Is the CCSD density matrix that of any state? Formylketene (C₃H₂O₂) with C3–O2 at 1.4 Å, (8e, 8o)

The model geometry is planar Cs, with these bond lengths in Å: C1–O1 1.15; C1–C2 1.31; C2–C3 1.46; C3–O2 1.20; C2–H1 1.07; C3–H2 1.10. Angles: O1–C1–C2 180°, C1–C2–C3 122°, O2–C3–C2 127°, H1–C2–C3 118°, H2–C3–C2 111°. Dihedral: C1–C2–C3–O2 0°. From there C3–O2 is set to 1.4 Å, the pieces moving rigidly. H is the Coulomb Hamiltonian of 8 electrons in the 8 natural orbitals of a ¹A′ CASSCF/6-31G solution, with 14 inner orbitals (12 a′, 2 a″) kept full. This finite model is defined by its integrals in double precision, and its lower bounds say nothing about the continuum.

Orbitals (Cs labels; main atomic weights):
1 (a′): σ(C2–C3); C2 2p 37%, C3 2s 31%, C3 2p 17%
2 (a′): σ(C3–H2); C3 2p 43%, H2 1s 39%
3 (a′): σ(C3–O2); O2 2p 61%, C3 2p 29%
4 (a″): π(C3–O2); O2 2p 66%, C3 2p 33%
5 (a″): π*(C3–O2); C3 2p 58%, O2 2p 33%
6 (a′): σ*(C3–O2); O2 2p 32%, C3 2p 27%, C3 2s 26%
7 (a′): σ*(C3–H2); H2 1s 53%, C3 2p 31%
8 (a′): σ*(C2–C3); C3 2p 35%, C2 2p 25%, C2 2s 19%

The determinant Φ with occupations |22220000⟩ lies at −264.2771 hartree. E is H's lowest singlet eigenvalue, in millihartree (mEh) from there, and −E will be called the correlation energy. Which positivity conditions do the CCSD moments break, and does that take the CCSD energy below E?

Energy bounds are rounded outwards (lower ones down, upper ones up), and the Hartree–Fock, MP2, CCSD and CCSD(T) energies towards E. The bounds' gaps, and the percentages that follow, come from the printed numbers.

⟨H⟩ is linear in the one- and two-electron density matrices (the moments), so its minimum under conditions that every state obeys is a lower bound, here certified in interval arithmetic. The minimizing moments are called the optimum. With annihilators a, occupations n = a†a and their total N, ⟨B†B⟩ ≥ 0 for any linear combination B of monomials aa (D), a†a† (Q) or a†a (G). For aaa (T1) or a†aa (T2), the three-electron terms cancel in ⟨B†B + BB†⟩ ≥ 0. The moments are spin-invariant, and obey the sum rules ⟨X(N − 8)⟩ = ⟨XS_z⟩ = 0 for X = 1 or a†a.

Full CI (924 ¹A′ functions) gives a state Ψ with the leading weights |22220000⟩ 0.908, |22202000⟩ 0.040, |22111100⟩ 0.019, |22020200⟩ 0.0079, |20220020⟩ 0.0061, |02220002⟩ 0.0036. Ψ proves E ≤ −143.091 and is numerically exact, so a lower bound's gap to that is its own slack. MP2, CCSD (iterated from the CISD amplitudes) and CCSD(T) are floating-point values for the same H, on the restricted Hartree–Fock solution that Φ relaxes to. Its HOMO–LUMO gap is 0.64 hartree. In mEh from Φ, it lies at −1.836, MP2 at −119.235, CCSD at −140.451 and CCSD(T) at −142.088.

The CCSD moments are symmetrized matrix elements between its left (Λ) and right states. They obey the sum rules and give its energy, but since the two states differ, squares need not be positive. Like the optima, they are uncertified. In this selection, n with no arrow counts both spins, and S is an orbital's spin.
rounded mean of | Ψ | CCSD | DQG+T1+T2 | DQG
n₁ | 1.984 | 1.984 | 1.984 | 1.976
n₂ | 1.977 | 1.978 | 1.977 | 1.971
n₃ | 1.957 | 1.959 | 1.955 | 1.951
n₄ | 1.891 | 1.899 | 1.891 | 1.880
n₅ | 0.109 | 0.102 | 0.110 | 0.121
n₆ | 0.044 | 0.042 | 0.046 | 0.050
n₇ | 0.021 | 0.021 | 0.021 | 0.028
n₈ | 0.016 | 0.015 | 0.016 | 0.022
a†₅↑a†₅↓a₄↓a₄↑ | −0.198 | −0.192 | −0.197 | −0.203
a†₆↑a†₆↓a₃↓a₃↑ | −0.094 | −0.093 | −0.096 | −0.103
a†₇↑a†₇↓a₂↓a₂↑ | −0.081 | −0.081 | −0.081 | −0.090
S₃·S₆ | −0.013 | −0.012 | −0.012 | −0.015
S₄·S₅ | −0.012 | −0.012 | −0.012 | −0.010

An eigenvalue is the least value of a condition's mean square over B with coefficients of norm 1. For the CCSD moments:
condition | eigenvalue | its operator B
D | −0.00024 | 0.77 a₆↓a₆↑ − 0.59 a₅↓a₅↑ + 0.13 a₇↓a₇↑ − 0.11 a₄↓a₄↑ + …
Q | −0.00026 | 0.71 a†₄↑a†₄↓ − 0.67 a†₃↑a†₃↓ + 0.13 a†₅↑a†₅↓ + …
G | −0.00023 | 0.78 a†₃↑a₆↓ + 0.54 a†₄↑a₅↓ − 0.19 a†₂↑a₇↓ + 0.13 a†₁↑a₈↓ − 0.12 a†₃↑a₇↓ + …
T1 | above −10⁻⁵ | –
T2 | −0.00062 | 0.48 n₅↑a₄↑ + 0.44 n₅↓a₄↑ − 0.34 a†₆↑a₅↑a₃↑ − 0.28 a†₄↓a₅↓a₅↑ − 0.26 n₄↓a₄↑ + …

CCSD violates D, for example on orbitals 1 [σ(C2–C3)], 3 [σ(C3–O2)], 4 [π(C3–O2)], 5 [π*(C3–O2)] and 6 [σ*(C3–O2)]. Take B₁ = a₄↑a₁↑, B₂ = a₄↑a₃↑ and B₃ = a₆↑a₅↑.
rounded mean of | Ψ | CCSD
B₁†B₁ = n₁↑n₄↑ | 0.93823 | 0.94178
B₂†B₂ = n₃↑n₄↑ | 0.92832 | 0.93148
B₃†B₃ = n₅↑n₆↑ | 0.00438 | 0.00240
B₁†B₂ = n₄↑a†₁↑a₃↑ | 0.00041 | 0.00045
B₁†B₃ = a†₁↑a†₄↑a₆↑a₅↑ | −0.00755 | −0.00752
B₂†B₃ = a†₃↑a†₄↑a₆↑a₅↑ | −0.05003 | −0.04730
For B = B₁ + 4B₂ + 77B₃, the last column gives ⟨B†B⟩ = 0.94178 + 16×0.93148 + 5929×0.00240 + 8×0.00045 − 154×0.00752 − 616×0.04730 = −0.21622, against 9.78247 in Ψ.

CCSD violates Q, for example on orbitals 3 [σ(C3–O2)], 4 [π(C3–O2)] and 5 [π*(C3–O2)]. Take B₁ = a†₅↑a†₅↓, B₂ = a†₄↑a†₄↓ and B₃ = a†₃↑a†₃↓.
rounded mean of | Ψ | CCSD
B₁†B₁ = (1−n₅↑)(1−n₅↓) = 1 − n₅↑ − n₅↓ + n₅↑n₅↓ | 0.93407 | 0.93811
B₂†B₂ = (1−n₄↑)(1−n₄↓) = 1 − n₄↑ − n₄↓ + n₄↑n₄↓ | 0.04311 | 0.03951
B₃†B₃ = (1−n₃↑)(1−n₃↓) = 1 − n₃↑ − n₃↓ + n₃↑n₃↓ | 0.01024 | 0.00936
B₁†B₂ = a₅↓a₅↑a†₄↑a†₄↓ = a†₄↑a†₄↓a₅↓a₅↑ | −0.19762 | −0.19219
B₁†B₃ = a₅↓a₅↑a†₃↑a†₃↓ = a†₃↑a†₃↓a₅↓a₅↑ | −0.01490 | −0.01504
B₂†B₃ = a₄↓a₄↑a†₃↑a†₃↓ = a†₃↑a†₃↓a₄↓a₄↑ | 0.00468 | 0.00484
For B = B₁ + 5B₂ − B₃, the last column gives ⟨B†B⟩ = 0.93811 + 25×0.03951 + 0.00936 − 10×0.19219 + 2×0.01504 − 10×0.00484 = −0.00500, against 0.02886 in Ψ.

CCSD violates G, for example on orbitals 3 [σ(C3–O2)], 4 [π(C3–O2)], 5 [π*(C3–O2)] and 6 [σ*(C3–O2)]. Take B₁ = a†₅↑a₃↓, B₂ = a†₆↑a₄↓ and B₃ = a†₄↑a₆↓.
rounded mean of | Ψ | CCSD
B₁†B₁ = n₃↓(1−n₅↑) = n₃↓ − n₃↓n₅↑ | 0.93196 | 0.93528
B₂†B₂ = n₄↓(1−n₆↑) = n₄↓ − n₄↓n₆↑ | 0.93202 | 0.93527
B₃†B₃ = (1−n₄↑)n₆↓ = n₆↓ − n₄↑n₆↓ | 0.00849 | 0.00662
B₁†B₂ = a†₃↓a₅↑a†₆↑a₄↓ = −a†₃↓a†₆↑a₅↑a₄↓ | −0.00271 | −0.00279
B₁†B₃ = a†₃↓a₅↑a†₄↑a₆↓ = a†₃↓a†₄↑a₆↓a₅↑ | −0.07920 | −0.07698
B₂†B₃ = a†₄↓a₆↑a†₄↑a₆↓ = −a†₄↑a†₄↓a₆↓a₆↑ | 0.01888 | 0.01908
For B = 4B₁ − B₂ + 46B₃, the last column gives ⟨B†B⟩ = 16×0.93528 + 0.93527 + 2116×0.00662 + 8×0.00279 − 368×0.07698 − 92×0.01908 = −0.15401, against 2.94734 in Ψ.

The lower bounds L are:
conditions | L | gap over −E | seconds
DQ | −651.467 | 355% | 0.6
DQG | −163.027 | 14% | 0.9
DQG+T1 | −149.167 | 4.2% | 1.8
DQG+T1+T2 | −143.967 | 0.61% | 11
Each comes with an identity ⟨H⟩ − L = a sum of squares, which holds for any moments that obey the sum rules. Split by condition, the certificates found give, in mEh:
certificate | moments | D | Q | G | T1 | T2 | rounding | ⟨H⟩ − L
DQ | Ψ | 249.897 | 258.477 | – | – | – | 0.002 | 508.376
DQ | CCSD | 248.150 | 262.866 | – | – | – | 0.000 | 511.016
DQG | Ψ | 1.899 | 2.416 | 15.620 | – | – | 0.001 | 19.936
DQG | CCSD | 1.911 | 2.364 | 18.301 | – | – | 0.000 | 22.576
DQG+T1 | Ψ | 0.183 | 0.262 | 2.576 | 3.052 | – | 0.003 | 6.076
DQG+T1 | CCSD | 0.109 | 0.128 | 5.415 | 3.064 | – | 0.000 | 8.716
DQG+T1+T2 | Ψ | 0.007 | 0.010 | 0.430 | 0.000 | 0.428 | 0.001 | 0.876
DQG+T1+T2 | CCSD | 0.013 | 0.010 | 1.620 | 0.000 | 1.874 | −0.001 | 3.516

CCSD is at least 2.640 mEh above E (about 1.8% of −E), although no state has its moments. CCSD(T) is at least 1.003 mEh above E (about 0.70% of −E). MP2 is at least 23.856 mEh above E (about 17% of −E).